14 free fermions in a floor plan of ten rectangles

· A · · ·
· B · · ·
C D E F G
· H I J ·

The lettered columns are 3, 2, 1, 3 and 3 wide, and the rows, from the top, 3, 1, 2 and 3 high. Spinless fermions fill the lowest 14 levels λₙ of the continuum −∇² in their union, which has hard walls. Bound each level and the total energy. Is Weyl's two-term formula a bound?

Bounds are rounded outwards (lower ones down, upper ones up). Gaps and percentages come from the printed numbers.

With area 50, the Li–Yau bound on the sum is 2π×14²/50 ≥ 24.63. Cutting the region into rectangles, and freeing each side that isn't entirely wall, lowers every level. A rectangle's levels are π² times the sum of (half-waves/length)² along x and y:

piece | size | hard on | levels/π²
AB | 2×4 | left, right, top | (1/2)² + (1/8)² = 17/64; too high: (1/2)² + (3/8)² = 25/64
C | 3×2 | left, bottom, top | (1/6)² + (1/2)² = 5/18; too high: (1/2)² + (1/2)² = 1/2
DH | 2×5 | bottom | 0 + (1/10)² = 1/100; 0 + (3/10)² = 9/100; 0 + (1/2)² = 1/4; (1/2)² + (1/10)² = 13/50; (1/2)² + (3/10)² = 17/50; too high: 0 + (7/10)² = 49/100
EFIJ | 4×5 | bottom, top | 0 + (1/5)² = 1/25; (1/4)² + (1/5)² = 41/400; 0 + (2/5)² = 4/25; (1/4)² + (2/5)² = 89/400; (1/2)² + (1/5)² = 29/100; 0 + (3/5)² = 9/25; too high: (1/2)² + (2/5)² = 41/100
G | 3×2 | right, bottom, top | (1/6)² + (1/2)² = 5/18; too high: (1/2)² + (1/2)² = 1/2

Hard partitions raise every level:

piece | size | levels/π²
AB | 2×4 | (1/2)² + (1/4)² = 5/16; (1/2)² + (1/2)² = 1/2; too high: (1/2)² + (3/4)² = 13/16
C, G | 3×2 | (1/3)² + (1/2)² = 13/36; too high: (2/3)² + (1/2)² = 25/36
DEFHIJ | 6×5 | (1/6)² + (1/5)² = 61/900; (1/3)² + (1/5)² = 34/225; (1/6)² + (2/5)² = 169/900; (1/3)² + (2/5)² = 61/225; (1/2)² + (1/5)² = 29/100; (1/6)² + (3/5)² = 349/900; (1/2)² + (2/5)² = 41/100; (1/3)² + (3/5)² = 106/225; (2/3)² + (1/5)² = 109/225; (2/3)² + (2/5)² = 136/225; too high: (1/2)² + (3/5)² = 61/100

Crouzeix–Raviart levels μₙ on triangles of diameter at most h give 1/λₙ ≤ 1/μₙ + (0.1893h)² (Liu). This proves λ₁₆ ≥ 5.63, which lets the Lehmann–Goerisch method turn 15 piecewise polynomial Ritz functions into lower bounds. Level by level, there are four lower bounds and two upper ones:

n | ≥ cut | ≥ enclosing 12×9 box | ≥ Liu | ≥ Lehmann | ≤ Ritz | ≤ partitioned
1 | 0.098 | 0.190 | 0.633 | 0.63650 | 0.63651 | 0.669
2 | 0.394 | 0.396 | 1.319 | 1.33398 | 1.33399 | 1.492
3 | 0.888 | 0.555 | 1.694 | 1.70926 | 1.70928 | 1.854
4 | 1.011 | 0.738 | 2.181 | 2.20533 | 2.20535 | 2.676
5 | 1.579 | 0.761 | 2.438 | 2.46740 | 2.46742 | 2.863
6 | 2.195 | 1.104 | 2.873 | 2.90438 | 2.90441 | 3.085
7 | 2.467 | 1.165 | 3.089 | 3.12468 | 3.12469 | 3.565
8 | 2.566 | 1.218 | 3.124 | 3.15516 | 3.15518 | 3.565
9 | 2.621 | 1.370 | 3.498 | 3.54380 | 3.54383 | 3.828
10 | 2.741 | 1.584 | 3.814 | 3.86283 | 3.86288 | 4.047
11 | 2.741 | 1.713 | 3.986 | 4.03970 | 4.03975 | 4.650
12 | 2.862 | 1.835 | 4.258 | 4.33054 | 4.33064 | 4.782
13 | 3.355 | 2.018 | 4.632 | 4.70258 | 4.70274 | 4.935
14 | 3.553 | 2.193 | 5.005 | 5.08685 | 5.08719 | 5.966

Below, bracketing sums the cut and partitioned columns, and the finer Liu row and the last row sum theirs. The other rows are separate runs. Rows with a polynomial degree use Lehmann–Goerisch and Ritz, on meshes that are plain or graded towards the re-entrant corners. Liu's totals are compared with the last upper bound.

method | size | total ≥ | total ≤ | gap/upper | time
bracketing | 5 and 4 pieces | 29.0 | 48.0 | 40% | –
Liu, h = 1.0 | 356 edges | 36.28 | – | 16% | 60 ms
Liu, h = 0.25 | 6032 edges | 42.54 | – | 1.3% | 1.1 s
degree 2 | 101 functions | no bound, as Ritz value 15 is 5.793 | 46.11 | – | 10 ms
degree 3 | 247 functions | 42.0 | 43.4 | 3.2% | 30 ms
degree 3, graded | 655 functions | 42.73 | 43.20 | 1.1% | 70 ms
degree 5, graded | 3051 functions | 43.10299 | 43.10386 | 0.0020% | 0.3 s

With perimeter 42, Weyl's (50λ − 42√λ)/(4π) = n − 1/2 gives 0.940, 1.35, 1.73, 2.10, 2.44, 2.78, 3.12, 3.44, 3.77, 4.09, 4.40, 4.71, 5.02, 5.33. It is over 0.6% too high for n = 1, 2, 3, 8, 9, 10, 11, 12, 13 and 14 and over 0.6% too low for n = 4, 5 and 6, so it bounds the levels from neither side. Its total is 45.2.